Which of these steps are valid? Checking proposed lower bounds for the ¹S energy of Hf⁶²⁺

In Hf⁶²⁺, N = 10 electrons move around a fixed nucleus of charge Z = 72. In atomic units their nonrelativistic Hamiltonian is H = Σ h_i + Σ 1/r_ij, with h = −½∇² − Z/r and the second sum over the 45 pairs. We bound E, the lowest energy with total spin S = 0, orbital angular momentum L = 0 and even parity, in the continuum and not just in a basis set. H conserves those and the z components of S and L, so we fix them all. States and levels of H always mean those of this sector. Working is shown rounded, but the final bounds have been verified in interval arithmetic from the exact integrals. Bounds on E are rounded outwards, and other bounds may be too. Some working uses unrounded values, so its last digits may not match, and a number printed as zero may only be small.

Shells and pairs
The levels of h are −Z²/2n², which is −2592 for the K shell (1s) and −648 for the L shell (2s and 2p). Call everything orthogonal to them external, or X. There h ≥ −Z²/18 = −288. The lowest occupation of the shells is K²L⁸, with a one-electron energy of −2Z² = −10368. Its only ¹S term comes from the configuration 1s² 2s² 2p⁶. Call it Φ. Here are the hydrogenic pair states, with the mean number of pairs that Φ has in each.
pair | number | ⟨r₁₂⟩ | ⟨1/r₁₂⟩
1s² ¹S | 1 | 0.03038 | 45.00
1s2s ¹S | 1 | 0.08570 | 16.69
1s2s ³S | 3 | 0.08697 | 13.53
1s2p ¹P° | 3 | 0.07095 | 18.71
1s2p ³P° | 9 | 0.07474 | 16.25
2s² ¹S | 1 | 0.1176 | 10.83
2s2p ¹P° | 3 | 0.09342 | 13.78
2s2p ³P° | 9 | 0.1237 | 9.562
2p² ¹S | 1 | 0.09489 | 15.61
2p² ³P | 9 | 0.1003 | 11.81
2p² ¹D | 5 | 0.09811 | 13.33
The pairs 2s² ¹S and 2p² ¹S have the same symmetry. The element between them is 0.02622 for r₁₂.

The upper bound
Summed over the pairs, the repulsion is 45.00 + 16.69 + 3·13.53 + 3·18.71 + 9·16.25 + 10.83 + 3·13.78 + 9·9.562 + 15.61 + 9·11.81 + 5·13.33 = 631, so the hydrogenic state has the energy −9737. With Z − q in place of Z in its orbitals, it has −2(Z² − q²) + 8.771(Z − q). That is least at q = 2.19, and gives E ≤ −9746. Hydrogenic orbitals with the separate charges 71.6 for 1s, 69.7 for 2s and 68.1 for 2p, made orthogonal in order of n, give E ≤ −9750.

A valid lower bound to start from
Bazley's inequality says that 1/r₁₂ ≥ Π(Π r₁₂ Π)⁻¹Π for any projector Π on pair states. For each pair we may choose Π according to where the other electrons are, since that commutes with everything that acts on the pair. Take Π to project on the KK, KL or LL pair states, whichever makes the number of K electrons 2. The resulting Hamiltonian conserves the occupation of the shells. With two K electrons, each pair within the K and L shells keeps a repulsion of 1/⟨r₁₂⟩. The exception is 2s² ¹S with 2p² ¹S, whose 2 × 2 matrix has to be inverted. That gives them 9.064 and 11.23, with −2.504 between them. All other pairs keep nothing.

Φ keeps a repulsion of 32.91 + 11.67 + 3·11.50 + 3·14.09 + 9·13.38 + 9.064 + 3·10.70 + 9·8.084 + 11.23 + 9·9.974 + 5·10.19 = 508, which gives an energy of −9860. Each other occupation that occurs in the sector has a floor under its energy.
occupation | one-electron energy ≥ | lowest term | repulsion kept | floor
K²L⁷X | −10008 | 1s² 2s² 2p⁵ ²P° | 412 | −9596
K²L⁶X² | −9648 | 1s² 2s² 2p⁴ ³P | 327 | −9321
Of the remaining occupations that symmetry doesn't rule out, K²L⁵X³ has the lowest floor, −9036.
So −9861 ≤ E ≤ −9750. Here, as exercises, are some proposals for other steps that a proof might take. We set them knowing the answers, and any of them may be wrong on purpose. An operator inequality has to hold in every state, so one test function can refute it, but only an argument can confirm it.

Proposal 1
Let each K electron screen the others like a point charge of 0.7. That is, for a pair with exactly one electron in the 1s orbital, take the mean of 1/r₁₂ to be at least 0.7 times the other electron's mean of 1/r.
Check: An L electron has ⟨1/r⟩ = Z/4. So the KL pairs of Φ would need a repulsion of at least 202, and have 16.69 + 3·13.53 + 3·18.71 + 9·16.25 = 260. So it holds in Φ. But it is false as an inequality, since an electron close to the nucleus has any large 1/r, while the potential of the 1s cloud never exceeds 72.

Proposal 2
Suppose that an outer electron feels the screening potential 4.5/(r + 0.01). Make its levels exactly solvable, with 4.5/(r + 0.01) ≥ 1.8/r − 0.0036/r².
Check: Multiplied by r²(r + 0.01), this says that 2.70r² − 0.0144r + 0.0000360 ≥ 0. That needs 0.0144 to be at most 2√(2.70·0.0000360) = 0.0197. So the step is valid. The last term lowers (l + ½)² by 0.0072, to 2.24 for l = 1. So the 2p level is at least −(72 − 1.8)²/2(0.5 + √2.24)², or −618.

Proposal 3
Use Temple's inequality, E ≥ μ − σ²/(β − μ), where μ and σ² are the mean and variance of H in Φ. For the second level β, take μ plus the one-electron energy needed to reach K²L⁷X.
Check: Here μ = −9737 and σ² = 11614. With β = −9377, the formula gives −9769. The inequality needs β to be above μ, and no higher than the true second level. This β assumes that an excited state has as much repulsion as Φ. But the matrix of H on Φ and the hydrogenic 1s² 2s² 2p⁵ 3p states of the same term has a second eigenvalue of −9422, and the true second level can only be lower. So the step is false. What we have proved is that H is at least −9596 on the sector's states orthogonal to Φ, so by the min-max principle its second level is at least that. With that β, Temple's inequality gives E ≥ −9819.

Proposal 4
Keep part of the repulsion in all the other pair states too. With ψ = 1s2p ¹P°, V = 1/r₁₂ and Q = 1 − |ψ⟩⟨ψ|, use V ≥ 14.1|ψ⟩⟨ψ| + 0.4QVQ.
Check: Bazley's loss Δ = 18.71 − 1/0.07095 = 4.62 is a Schur complement: it is what the coupling QVψ costs when all of QVQ is there to resist it. With only 0.6 of QVQ left, the cost is Δ/0.6 = 7.69, and it is reached by f = [1 + c(r₁₂ − ⟨r₁₂⟩)]ψ with c = 1/(0.6⟨r₁₂⟩) = 23.5. So ψ can keep up to 11.02, and the step is false.

Proposal 5
Use Onsager's inequality, Σ 1/r_ij ≥ Σ (w∗σ)(r_i) − ½∫σ(w∗σ) − Nw(0)/2 for any charge σ, with w(r) = (1 − exp(−r²/0.057²))/r.
Check: This w is at most 1/r. The argument also needs the w-energy of the electrons minus σ to be nonnegative, so the Fourier transform of w must be nonnegative. That would make w largest at 0. But w(0) = 0, and two opposite unit charges a distance 0.057 apart have the energy w(0) − w(0.057) = −11.1. So the argument is false.

Proposal 6
Remove the angles, with 1/r₁₂ ≥ 0.9/max(r₁, r₂).
Check: The mean of 1/r₁₂ over directions is 1/max(r₁, r₂), which has the sum 659 in Φ. But the inequality has to hold in every direction. With the electrons on opposite sides at the same radius r, it needs 1/2r ≥ 0.9/r. So the step is false. The coefficient can be at most 1/2.